Random springs in a harmonic cross-linked ladder: the zero-point energy

Atoms of mass 1 on the infinite cross-linked ladder (two legs, with both diagonals in every square) have one displacement x each. A site has 2 leg bonds, 1 rung bond and 2 diagonal bonds. A bond costs ½K(x_i − x_j)², with K = 4 (leg), 1 (rung) and 2 (diagonal), and each site has a tether 8x². Independently, with probability 1/3, each bond has its stiffness multiplied by 1/4.
Bound the quantum ground-state energy per atom, e, with ħ = 1.

Bounds and ranges, including those in percent, are rounded outwards (lower ends down, upper ends up). Gaps and other percentages come from the printed bounds.

Let ξ = 1 or 1/4 be the factor on a bond's stiffness, so that ξ_k = ⟨ξᵏ⟩ = 3/4, 11/16, 43/64, 171/256. With D the force-constant matrix in mass-weighted coordinates, e = ½ tr √D per atom. This is 2.674755 to 2.674756 if every ξ = 1, and 2.191805 to 2.191806 if every ξ = 1/4. It is jointly concave in the ξ's and, as a trace norm, jointly convex in their square roots. By Jensen's inequality, the uniform crystal with ξ = 3/4 gives e ≤ 2.5255, and that with ξ = 25/36 = ⟨√ξ⟩² gives e ≥ 2.4909. Raising one ξ lowers D^(−1/2), and with it the slope of e in any other, so e is also concave in the probability. Two pure domains thus give e ≥ 2/3 × 2.674755 + 1/3 × 2.191805 ≥ 2.5137.

At most μ₀ = 1 mode per atom can have ω > 0. The moments μ_k = tr Dᵏ per atom are sums over closed walks on the springs. Staying on one has the weight K(1/m_i + 1/m_j), and stepping to another at the same atom ±K/m (a tether is a spring with one end fixed). Using one bond j times brings a factor ξ_j:
μ₁ = 16 + 13ξ₁ = 103/4
μ₂ = 256 + 416ξ₁ + 82ξ₂ + 128ξ₁² = 5571/8
μ₃ = 4096 + 9984ξ₁ + 3936ξ₂ + 6144ξ₁² + 580ξ₃ + 2328ξ₁ξ₂ + 792ξ₁³ = 314723/16
μ₄ = 65536 + 212992ξ₁ + 125952ξ₂ + 196608ξ₁² + 37120ξ₃ + 148992ξ₁ξ₂ + 50688ξ₁³ + 4360ξ₄ + 21440ξ₁ξ₃ + 10224ξ₂² + 31296ξ₁²ξ₂ + 2000ξ₁⁴ = 18460675/32

Now 2e sums ω over the modes, and μ_k sums ω²ᵏ. By Hölder's inequality, e ≤ ½√(μ₀μ₁) ≤ 2.5373 and e ≥ ½√(μ₁³/μ₂) ≥ 2.4757. Polynomials that are nonnegative for ω ≥ 0 and have no odd power beyond ω, summed over the modes, do better:
(ω − 5)⁴(ω² + 20ω + 125) = ω⁶ − 125ω⁴ + 9375ω² − 50000ω + 78125 ≥ 0, so 100000e ≤ 78125μ₀ + 9375μ₁ − 125μ₂ + μ₃, or e ≤ 2.5216.
ω(ω − 5)²(ω − 6)²(151ω³ + 3322ω² + 26431ω + 79860) = 151ω⁸ − 19322ω⁶ + 970471ω⁴ − 28919700ω² + 71874000ω ≥ 0, so 143748000e ≥ 28919700μ₁ − 970471μ₂ + 19322μ₃ − 151μ₄, or e ≥ 2.5170.

Such polynomials with n double roots need the moments up to μ_2n, and the best roots are Gauss nodes. The moments are exact, from an expansion in the fluctuations of ξ with the listed number of terms.
n | μ_2n/μ_(2n−1) | terms | e ≥ | e ≤ | gap/upper bound | seconds from n − 1 to n
2 | 29.3 | 146 | 2.51908 | 2.52126 | 0.086% | 0.003
3 | 31.1 | 1142 | 2.520879 | 2.520968 | 0.0035% | 0.006
4 | 32.4 | 8089 | 2.520957 | 2.520961 | 0.00016% | 0.03
In all, 2.520957 ≤ e ≤ 2.520961.

The random mixture lies 0.285% to 0.286% above two pure domains. At other probabilities, with n = 6:
probability | μ₁ | μ₂ | e ≥ | e ≤ | excess over domains
0.1 | 28.025 | 824.6325 | 2.629322 | 2.629323 | 0.108% to 0.110%
0.25 | 26.5625 | 741.28125 | 2.560046 | 2.560047 | 0.236% to 0.237%
0.5 | 24.125 | 609.5625 | 2.441464 | 2.441465 | 0.336% to 0.337%
0.75 | 21.6875 | 486.84375 | 2.318788 | 2.318789 | 0.270% to 0.271%
0.9 | 20.225 | 417.5325 | 2.243128 | 2.243129 | 0.135% to 0.136%